Weighted clusters for the transverse-field Ising ferromagnet on a five-coordinated hexagonal net, J = (−1, −1, −0.6), h = 2

Spins 1/2 with Pauli matrices X, Y, Z sit on an infinite five-coordinated hexagonal net. Its 3D cell has six sites (A1 to A6), and A2(−1,−2,0) is A2 shifted by (−1,−2,0) cells. Each cell's 15 bonds form three symmetry classes:
class 1, J₁ = −1: A1–A2, A1–A2(−1,−2,0), A3–A4, A3–A4(−1,1,0), A5–A6, A5–A6(2,1,0) (making chains)
class 2, J₂ = −1: A1–A1(1,1,0), A2–A2(0,1,0), A3–A3(0,1,0), A4–A4(1,0,0), A5–A5(1,0,0), A6–A6(1,1,0) (making chains)
class 3, J₃ = −0.6: A1–A6(0,0,−1), A2–A3, A4–A5 (making dimers)
H = Σ J ZᵢZⱼ − h Σ Xᵢ counts each bond once, with h = 2. Bound the ground-state energy per site, e.

Bounds are rounded outwards (lower ones down, upper ones up). Gaps and percentages come from the printed numbers.

Let z₁, z₂, z₃ be the means of ⟨ZZ⟩ over each class and x that of ⟨X⟩ over the sites. Then e = −z₁ − z₂ − 0.3 z₃ − 2x. A site's X term anticommutes with its half of its bonds, of norm 2.3. Their squares add, so e ≥ −√(2² + 2.3²) ≥ −3.0480.

Any state bounds e from above. These repeat a unit along the given cell vectors, perhaps with commuting or disjoint gates on top, so that interval arithmetic can evaluate them on the infinite lattice.
optimized unit | repeated by | e ≤
twelve unentangled spins | (1,2,0) (1,1,−1) (1,0,0) | −2.7347
twelve spins with 30 commuting gates exp(−iθSᶻSᶻ), one a bond, in local axes | (1,2,0) (1,1,−1) (1,0,0) | −2.7398
one 16-site and one 8-site cluster | (2,0,0) (1,0,−1) (0,2,0) | −2.7379
one 16-site and one 8-site cluster joined by six 4-site gates | (2,0,0) (1,0,−1) (0,2,0) | −2.7399

For Anderson's cluster bound, spread one cell's total couplings, −6 for z₁, −6 for z₂, −1.8 for z₃ and −12 for x, over the matching terms in a cluster, to make an operator W. Averaged over its symmetry copies, ⟨W⟩ = 6e in the ground state, so e ≥ λ/6 for its lowest eigenvalue λ. The weights can be tuned, and other terms added with weights that cancel over equivalent places, since neither changes that average. These are five of 37 clusters tried with tuned weights, each the best trade-off of bound and simplicity in its size range, except II, picked as a weaker contrast:
I, A1 with its five neighbours: A1, A6(0,0,−1), A1(1,1,0), A1(−1,−1,0), A2, A2(−1,−2,0)
II, a hexagon with two of its 16 neighbours: A1, A2, A2(0,1,0), A1(0,1,0), A2(−1,−1,0), A1(−1,−1,0), A3(−1,−1,0), A6(0,1,−1)
III, A1 with four of its five neighbours and four further sites: A1, A1(1,1,0), A1(−1,−1,0), A2, A2(−1,−2,0), A6(1,1,−1), A6(−1,−1,−1), A2(1,1,0), A2(−2,−3,0)
IV, a class-3 bond with its eight neighbours: A1, A6(0,0,−1), A1(1,1,0), A1(−1,−1,0), A6(1,1,−1), A6(−1,−1,−1), A2, A5(0,0,−1), A2(−1,−2,0), A5(−2,−1,−1)
V, a class-3 bond with its eight neighbours and two further sites: A1, A6(0,0,−1), A1(−1,−1,0), A6(−1,−1,−1), A1(1,1,0), A6(1,1,−1), A5(0,0,−1), A2(−1,−2,0), A2, A5(−2,−1,−1), A2(−1,−1,0), A5(−1,0,−1)

The table has certified lower bounds on e, with the number of free weights in brackets. The gap is from a row's best bound to the best trial state's energy, relative to that energy's magnitude, 2.7399.
cluster | sites | bonds by class | equal weights | tuned weights | added pair terms | added three-site terms | gap | seconds
I | 6 | 2+2+1 | −2.9096 | −2.7588 (3) | none free | none free | 0.69% | 0.2
II | 8 | 4+2+2 | −2.8839 | −2.7694 (5) | −2.7679 (12) | −2.7675 (30) | 1.0% | 0.6
III | 9 | 4+2+2 | −2.9679 | −2.7504 (5) | −2.7491 (13) | −2.7489 (34) | 0.33% | 1
IV | 10 | 4+4+3 | −2.8514 | −2.7465 (3) | −2.7452 (5) | −2.7449 (12) | 0.18% | 1
V | 12 | 6+6+3 | −2.8165 | −2.7450 (10) | −2.7425 (56) | not run | 0.095% | 15
On V, tuned weights close 93% of the gap from −2.8165 and added pair terms 3.3%. The 6 sites of I beat the 8 of II by 0.0087.

Number the sites of IV from 1 to 10. Each row's terms share its weight evenly.
for | terms | equal weight | mean in a ground state of that W | tuned weight
z₁ | 1–7, 1–9, 2–8, 2–10 | −6 | 0.739 | −6
z₂ | 1–3, 1–4, 2–5, 2–6 | −6 | 0.811 | −6
z₃ | 1–2 | −0.6 | 0.905 | −1.9
z₃ | 3–5, 4–6 | −1.2 | 0.709 | 0.1
x | 1, 2 | −2.4 | 0.266 | −7
x | 3, 4, 5, 6 | −4.8 | 0.548 | −2.4
x | 7, 8, 9, 10 | −4.8 | 0.655 | −2.6
Equal weights let x be 0.266 on site 1 but 0.655 on the equivalent site 7. Tuning gives these two terms the weights −3.5 and −0.65, and both means become 0.463 in a mixture of the tuned W's lowest states. With these rounded weights, interval Cholesky factorization proves W ≥ −16.4794, so e ≥ −2.7466. The table's −2.7465 comes from a separate certificate, with the weights tuned to seven decimals.

That optimum still tells apart operators that the lattice makes equivalent. Added terms equalize the set below, the best of up to four tried, using one of the two further free weights.
added terms | mean beforehand | weight
Y₁Y₂ | −0.035 | −0.4
Y₃Y₅, Y₄Y₆ | −0.002 | 0.4
The seven earlier weights are now −6, −6, −3.3, 1.5, −8.2, −1.2, −2.6. With this rounding, W ≥ −16.4709, so e ≥ −2.7452, a gain of 0.0014.

The best lower bound is the table's entry for V with added pair terms, whose certificate isn't printed. So −2.7425 ≤ e ≤ −2.7399, which is 0.0052 to 0.0078 below the unentangled state's −2.7347. Quantum Monte Carlo on 2400 sites at temperature 1/10 gives an uncertified −2.7406 ± 0.0006.
uncertified mean | optimum of cluster V | best trial state | difference × coefficient in e
z₁ | 0.7989 | 0.8048 | −0.0059
z₂ | 0.7991 | 0.8048 | −0.0057
z₃ | 0.7914 | 0.7993 | −0.0024
x | 0.4535 | 0.4452 | 0.0166
The last column adds up to 0.0026, which is cluster V's gap.

Retuning cluster IV, without added terms, at other values of h gives these bounds, beside its uncertified means:
h | e ≥ | z₁ | z₂ | z₃ | x
0.5 | −2.3273 | 0.99 | 0.99 | 0.99 | 0.11
1 | −2.4093 | 0.95 | 0.95 | 0.95 | 0.22
1.5 | −2.5478 | 0.89 | 0.89 | 0.89 | 0.34
2.5 | −3.0152 | 0.65 | 0.65 | 0.60 | 0.62
3 | −3.3627 | 0.47 | 0.47 | 0.38 | 0.77
4 | −4.2171 | 0.26 | 0.26 | 0.16 | 0.91
Used as a trial state at another h, the original ground state has energy e + (−x)(h − 2), which can't be below that row's bound. Since e ≤ −2.7399, h = 2.5 gives x ≤ (−3.0152 + 2.7399)/(−0.5) ≤ 0.551 and h = 1.5 gives x ≥ (−2.5478 + 2.7399)/0.5 ≥ 0.384.